Ground-state bootstrap of a soft mode with two components

On the whole of ℝ², with ħ = 1, H = ½(p_x² + p_y²) + V and
  V = 3(x² + y²) + 0.5(x² + y²)² − 0.25x²y² − (x + y).
Bound the ground energy E₀ on both sides.

Bounds, including derived ones, are rounded outwards (lower ones down, upper ones up). Widths, growth factors and percentages come from the printed numbers, and keep two significant digits.

Expanded, V = 0.5x⁴ + 0.75x²y² + 0.5y⁴ + 3x² + 3y² − x − y. The ground state is invariant under (x, y) → (y, x). The partial derivatives of V are
  V_x = 2x³ + 1.5xy² + 6x − 1
  V_y = 1.5x²y + 2y³ + 6y − 1
Stationarity, ⟨[H, O]⟩ = 0, gives
  O = xp_x: ⟨p_x²⟩ = 2⟨x⁴⟩ + 1.5⟨x²y²⟩ + 6⟨x²⟩ − ⟨x⟩
  O = p_x: 2⟨x³⟩ + 1.5⟨xy²⟩ + 6⟨x⟩ − 1 = 0
So E₀ = ⟨ε⟩, with ε = 1.5x⁴ + 2.25x²y² + 1.5y⁴ + 6x² + 6y² − 1.5x − 1.5y.

Every state has ⟨O†O⟩ ≥ 0, and the ground state also has ⟨O†[H, O]⟩ ≥ 0, as O cannot lower its energy. For O = ∂_x + W, with a polynomial W, these are ⟨P⟩ ≥ 0 and ⟨N⟩ ≥ 0, where
  P = xV_x + W² − W_x, N = ½V_xx − 2WV_x + 0.5|∇W|², and likewise in the other variables.

From below:
  O = ∂_x − 0.38 + 2.6x − 0.01y + 0.1x² + 0.08y²: P₁ = 2.01x⁴ + 1.516x²y² + 0.0064y⁴ + 0.52x³ − 0.002x²y + 0.416xy² − 0.0016y³ + 12.684x² − 0.052xy − 0.0607y² − 3.176x + 0.0076y − 2.4556
  O = ∂_y − 0.38 − 0.01x + 2.6y + 0.08x² + 0.1y²: P₂ = 0.0064x⁴ + 1.516x²y² + 2.01y⁴ − 0.0016x³ + 0.416x²y − 0.002xy² + 0.52y³ − 0.0607x² − 0.052xy + 12.684y² + 0.0076x − 3.176y − 2.4556
  ε − 0.5P₁ − 0.5P₂ = 0.4918x⁴ + 0.734x²y² + 0.4918y⁴ − 0.2592x³ − 0.207x²y − 0.207xy² − 0.2592y³ − 0.31165x² + 0.052xy − 0.31165y² + 0.0842x + 0.0842y + 2.4556
This equals 2.37 + vᵀGv, where the positive pivots of G's Gaussian elimination show that it is a sum of squares:
  v = (y², x², y, x, 1), G = [0.4918, 0.367, −0.1296, −0.1035, −0.18; 0.367, 0.4918, −0.1035, −0.1296, −0.18; −0.1296, −0.1035, 0.04835, 0.026, 0.0421; −0.1035, −0.1296, 0.026, 0.04835, 0.0421; −0.18, −0.18, 0.0421, 0.0421, 0.0856], pivots ≈ 0.49, 0.22, 0.014, 0.013, 0.0019
Hence E₀ ≥ 2.37.

From above:
  O = ∂_x + 2.8x: N₃ = −11.2x⁴ − 8.4x²y² − 30.6x² + 0.75y² + 5.6x + 6.92
  O = ∂_y + 2.8y: N₄ = −8.4x²y² − 11.2y⁴ + 0.75x² − 30.6y² + 5.6y + 6.92
  −ε − 0.187N₃ − 0.187N₄ − 0.067V_x − 0.067V_y = 0.5944x⁴ + 0.8916x²y² + 0.5944y⁴ − 0.134x³ − 0.1005x²y − 0.1005xy² − 0.134y³ − 0.41805x² − 0.41805y² + 0.0508x + 0.0508y − 2.45408
This equals −2.55 + vᵀGv:
  v = (y², x², y, x, 1), G = [0.5944, 0.4458, −0.067, −0.05025, −0.217; 0.4458, 0.5944, −0.05025, −0.067, −0.217; −0.067, −0.05025, 0.01595, 0, 0.0254; −0.05025, −0.067, 0, 0.01595, 0.0254; −0.217, −0.217, 0.0254, 0.0254, 0.09592], pivots ≈ 0.59, 0.26, 0.0084, 0.0046, 0.0047
Hence E₀ ≤ 2.55.

Give weight 1 to x and y and weight 2 to each momentum. Both conditions, for all O up to a total weight, and stationarity, for products of two such O, form a semidefinite program in the moments. Its least and greatest ⟨H⟩ bound E₀, and its duals are checked exactly. The width between the bounds is relative to the zero-point energy, E₀ − min V ≈ 2.62.

constraints | free moments | lower | upper | width | seconds
⟨V⟩ with position moments only | 8 | −0.1654 | none | — | 0.02
weight 2, without ⟨O†[H, O]⟩ ≥ 0 | 7 | 2.384 | none | — | 0.02
weight 2 (8 operators) | 10 | 2.384 | 2.536 | 0.058 | 0.04
weight 3 (16 operators) | 20 | 2.452564 | 2.4545 | 7.4×10⁻⁴ | 0.07
weight 4 (30 operators) | 30 | 2.45265195 | 2.4526552 | 1.2×10⁻⁶ | 0.2
weight 5 (50 operators) | 48 | 2.45265201 | 2.45265202 | 3.8×10⁻⁹ | 0.8

Trial states give E₀ ≤ 2.45297 (Hartree product) and E₀ ≤ 2.45265202 (44 oscillator states a variable). The bootstrap's upper bound passes the first at weight 4.

With constraints left out at weight 3, each bound's distance from the opposite end of the best interval, [2.45265201, 2.45265202], grows by the factor in brackets:

restriction | lower | upper
momenta appear in no product | 2.45187 (×8.9) | 2.535 (×45)
no O above weight 2 mixes variables | 2.4512 (×16) | 2.4564 (×2.0)
⟨O†O⟩ only without momenta | 1.29 (×13000) | 2.526 (×40)
⟨O†[H, O]⟩ ≥ 0 only to weight 2, stationarity kept | 2.384 (×780) | 2.536 (×45)
⟨O†O⟩ only to weight 2 | 2.384 (×780) | 2.534 (×44)

The same constraints bound other means. The further columns are uncertified.

mean of | certified at weight 3 | a loose optimum at weight 2, without ⟨O†[H, O]⟩ ≥ 0 | Hartree product state
x | [0.13509, 0.13534] | 0.13 | 0.14
x² | [0.20096, 0.20136] | 0.21 | 0.20
xy | [0.01755, 0.01790] | 0.017 | 0.018
x⁴ | [0.1175, 0.1195] | 0.058 | 0.12
p_x² | [1.3675, 1.3694] | 1.30 | 1.37

The covariance of x and y is in [−0.00077, −0.00034], so they are anticorrelated. O = x − y − 0.01x² + 0.01y² − 0.03x³ + 0.02x²y − 0.02xy² + 0.03y³ has zero mean, ⟨O[H, O]⟩ ≤ 0.9533 and ⟨O²⟩ ≥ 0.3491, so E₁ − E₀ ≤ 2.731 (diagonalization gives 2.722). A Gaussian with variances 0.18 and 0.18, centred at (0.13, 0.13), gives E₀ ≤ 2.45511, above the best upper bound by 0.094% of the zero-point energy.